Where Temple's bound loses for ¹A′, ³A′ and ³A″ in BeHeH⁵⁺ (isosceles triangle with apex angle 120°, R = 2 bohr)

Two electrons move in the continuum around fixed nuclei: He and H are each a distance R from Be, at an angle of 120°, where R = 2. In atomic units Ĥ = h₁ + h₂ + 1/r₁₂, with h = −∇²/2 − 2/r_He − 4/r_Be − 1/r_H. Energies omit the nuclear repulsion, 4/2 + 8/2 + 2/3.464 ≈ 6.577. The point group is Cs, with He at (1.59, 0, 0), Be at (−0.38, −0.31, 0) and H at (−1.64, 1.24, 0). In each of the sectors ¹A′ (totally symmetric), ³A′ and ³A″ (transforming like z), the levels are E₀ ≤ E₁ ≤ …, with each multiplet counted once. How is a trial function's residual spread over kinetic energy, and what does weighting it gain?

Bounds are rounded outwards (lower ones and ρ down, upper ones up), and gaps and percentages come from the printed numbers. Gaps, w and w·m are rounded up, and shares of ‖r‖² down.

Certified lower bounds on the levels of h include −9.557 (1a′), −4.449 (2a′), −3.600 (3a′), −3.403 (1a″), −3.269 (4a′), −2.309 (2a″) and −2.070 (3a″). Their sums bound the levels of Ĥ, as the repulsion is positive. Bazley's projection, 1/r₁₂ ≥ (Q r₁₂ Q)⁻¹ with Q spanned by the pairs of 37 orbitals, restores part of it:

sector | some low configurations without repulsion | Bazley's E₀ ≥ | Bazley's E₁ ≥
¹A′ | (1a′)² −19.114, 1a′ 2a′ −14.006, 1a′ 3a′ −13.157 | −16.976 | −13.402
³A′ | 1a′ 2a′ −14.006, 1a′ 3a′ −13.157, 1a′ 4a′ −12.826 | −13.421 | −12.384
³A″ | 1a′ 1a″ −12.960, 1a′ 2a″ −11.866, 1a′ 3a″ −11.627 | −12.113 | −11.346

For a normalized ψ of K symmetrized correlated Gaussians, λ = ⟨Ĥ⟩ is an upper bound and r = (Ĥ − λ)ψ is the residual. If λ < ρ ≤ E₁, then (Ĥ − E₀)(Ĥ − ρ) ≥ 0, which gives Temple's E₀ ≥ λ − ‖r‖²/(ρ − λ). Even with half its kinetic energy, h is certified to stay above −19.7. So with T the electrons' kinetic energy and any s > 0, Ĥ + c ≥ (T + s)/2 for c = 39.4 + s/2. Dividing the product by Ĥ + c discounts the residual's short wavelengths, and gives the weighted bound E₀ ≥ λ − μ(ρ + c)/(ρ − λ) for a certified μ ≥ 2⟨r|(T + s)⁻¹|r⟩. Both norms are rounded up far enough to cover the rounding of λ.

Both norms come from m(t) = ⟨r|exp(−tT)|r⟩, in which kinetic energies above about 1/t are damped: ‖r‖² = m(0), and μ must be at least 2∫exp(−st)m(t)dt over t > 0. That integrand is convex, so trapezoids overestimate it, and any μ ≥ Σ w·m will do. The weight w is exp(−st) times the lengths of the intervals beside t, with 2/s for the unbounded one. Each sector's first table has m for several bases, and that sum for the largest, all rounded up. Its second compares some smaller bases' gaps with their error, estimated by the height δ of their λ above the best one.

¹A′ has ρ = −13.402, s = 10 and c = 44.4:

t | m, K = 8 | m, K = 32 | m, K = 128 | w | w·m
0 | 39.5 | 6.38 | 1.24 | 2.00×10⁻⁷ | 2.48×10⁻⁷
2×10⁻⁷ | not computed | not computed | 0.120 | 1.00×10⁻⁶ | 1.20×10⁻⁷
1×10⁻⁶ | not computed | not computed | 0.0211 | 4.80×10⁻⁶ | 1.02×10⁻⁷
5×10⁻⁶ | not computed | 0.779 | 0.00546 | 1.90×10⁻⁵ | 1.04×10⁻⁷
2×10⁻⁵ | 21.5 | 0.247 | 0.00201 | 9.50×10⁻⁵ | 1.91×10⁻⁷
0.0001 | 9.30 | 0.0701 | 0.000691 | 0.000480 | 3.32×10⁻⁷
0.0005 | 2.11 | 0.0206 | 0.000215 | 0.00190 | 4.09×10⁻⁷
0.002 | 0.618 | 0.00668 | 7.11×10⁻⁵ | 0.00932 | 6.63×10⁻⁷
0.01 | 0.104 | 0.00186 | 1.42×10⁻⁵ | 0.0435 | 6.18×10⁻⁷
0.05 | 0.0170 | 0.000391 | 1.85×10⁻⁶ | 0.116 | 2.15×10⁻⁷
0.2 | 0.00316 | 6.58×10⁻⁵ | 2.38×10⁻⁷ | 0.0474 | 1.13×10⁻⁸

The sum is at most 3.02×10⁻⁶. With μ = 3.02×10⁻⁶ and λ = −16.6615295 the gap is 3.02×10⁻⁶·30.998/3.2595295 ≤ 0.0000288, against Temple's 1.24/3.2595295 ≤ 0.381. So E₀ ∈ [−16.6615583, −16.6615295].

K | λ | δ | ‖r‖² | μ | Temple gap/δ | weighted gap/δ
2 | −16.322 | 0.340 | 119 | 0.710 | 120 | 22
4 | −16.583 | 0.0785 | 74.9 | 0.176 | 300 | 22
8 | −16.651 | 0.0105 | 39.5 | 0.0238 | 1158 | 22
16 | −16.6602 | 0.00133 | 17.4 | 0.00287 | 4015 | 21
32 | −16.66137 | 0.000160 | 6.38 | 0.000336 | 12234 | 20

³A′ has ρ = −12.384, s = 10 and c = 44.4:

t | m, K = 16 | m, K = 64 | m, K = 256 | w | w·m
0 | 18.4 | 3.16 | 0.861 | 2.00×10⁻⁷ | 1.73×10⁻⁷
2×10⁻⁷ | not computed | not computed | 0.115 | 1.00×10⁻⁶ | 1.15×10⁻⁷
1×10⁻⁶ | not computed | not computed | 0.0221 | 4.80×10⁻⁶ | 1.07×10⁻⁷
5×10⁻⁶ | not computed | 0.463 | 0.00513 | 1.90×10⁻⁵ | 9.75×10⁻⁸
2×10⁻⁵ | not computed | 0.209 | 0.00201 | 9.50×10⁻⁵ | 1.91×10⁻⁷
0.0001 | 3.59 | 0.0579 | 0.000850 | 0.000480 | 4.08×10⁻⁷
0.0005 | 1.48 | 0.0142 | 0.000350 | 0.00190 | 6.65×10⁻⁷
0.002 | 0.498 | 0.00440 | 0.000140 | 0.00932 | 1.31×10⁻⁶
0.01 | 0.0955 | 0.00103 | 3.37×10⁻⁵ | 0.0435 | 1.47×10⁻⁶
0.05 | 0.0153 | 0.000221 | 4.72×10⁻⁶ | 0.116 | 5.48×10⁻⁷
0.2 | 0.00292 | 3.80×10⁻⁵ | 5.35×10⁻⁷ | 0.0474 | 2.54×10⁻⁸

The sum is at most 5.11×10⁻⁶. With μ = 5.11×10⁻⁶ and λ = −13.357748 the gap is 5.11×10⁻⁶·32.016/0.973748 ≤ 0.000169, against Temple's 0.861/0.973748 ≤ 0.885. So E₀ ∈ [−13.357917, −13.357748].

K | λ | δ | ‖r‖² | μ | Temple gap/δ | weighted gap/δ
2 | −12.826 | 0.532 | 77.5 | 0.713 | 330 | 97
4 | −13.205 | 0.153 | 56.5 | 0.243 | 450 | 62
8 | −13.316 | 0.0417 | 34.6 | 0.0626 | 890 | 52
32 | −13.3567 | 0.00105 | 7.44 | 0.00210 | 7285 | 66

³A″ has ρ = −11.346, s = 10 and c = 44.4:

t | m, K = 16 | m, K = 64 | m, K = 256 | w | w·m
0 | 18.3 | 3.37 | 1.68 | 1.00×10⁻⁶ | 1.68×10⁻⁶
1×10⁻⁶ | not computed | not computed | 0.171 | 5.00×10⁻⁶ | 8.55×10⁻⁷
5×10⁻⁶ | not computed | 0.429 | 0.0239 | 1.90×10⁻⁵ | 4.55×10⁻⁷
2×10⁻⁵ | 8.18 | 0.183 | 0.00782 | 9.50×10⁻⁵ | 7.43×10⁻⁷
0.0001 | 2.78 | 0.0537 | 0.00300 | 0.000480 | 1.44×10⁻⁶
0.0005 | 0.604 | 0.0140 | 0.00119 | 0.00190 | 2.27×10⁻⁶
0.002 | 0.195 | 0.00546 | 0.000465 | 0.00932 | 4.34×10⁻⁶
0.01 | 0.0474 | 0.00169 | 0.000140 | 0.0435 | 6.09×10⁻⁶
0.05 | 0.0105 | 0.000370 | 3.16×10⁻⁵ | 0.116 | 3.67×10⁻⁶
0.2 | 0.00214 | 6.38×10⁻⁵ | 5.47×10⁻⁶ | 0.0474 | 2.60×10⁻⁷

The sum is at most 2.19×10⁻⁵. With μ = 2.19×10⁻⁵ and λ = −12.04136 the gap is 2.19×10⁻⁵·33.054/0.69536 ≤ 0.00105, against Temple's 1.68/0.69536 ≤ 2.42. So E₀ ∈ [−12.04241, −12.04136].

K | λ | δ | ‖r‖² | μ | Temple gap/δ | weighted gap/δ
2 | −11.704 | 0.337 | 71.9 | 0.530 | 596 | 145
4 | −11.946 | 0.0954 | 51.8 | 0.152 | 905 | 88
8 | −12.016 | 0.0254 | 26.8 | 0.0353 | 1575 | 69

At most 2.72 m(t) of ‖r‖² can lie at kinetic energies T < 1/t, so the rest lies higher. That share is shown for the largest basis, using a lower bound on its ‖r‖². The table also gives the factors by which the error and the two norms fall as K grows, and the enclosure's width relative to the ionization energy (the ion's ground energy, from a separate trial function, less this level's upper bound: −9.501 + 16.661 = 7.160 for ¹A′, −9.501 + 13.357 = 3.856 for ³A′, −9.501 + 12.041 = 2.540 for ³A″).

sector | share of ‖r‖² | K | δ falls by | μ by | ‖r‖² by | width | seconds for the largest basis
¹A′ | 1 − 2.72·0.120/1.23 ≥ 73% at T > 5000000 | 8 → 32 | 66 | 71 | 6.2 | 0.00040% | 13
³A′ | 1 − 2.72·0.0221/0.860 ≥ 93% at T > 1000000 | 4 → 32 | 146 | 116 | 7.6 | 0.0044% | 48
³A″ | 1 − 2.72·0.171/1.67 ≥ 72% at T > 1000000 | 2 → 8 | 13 | 15 | 2.7 | 0.041% | 78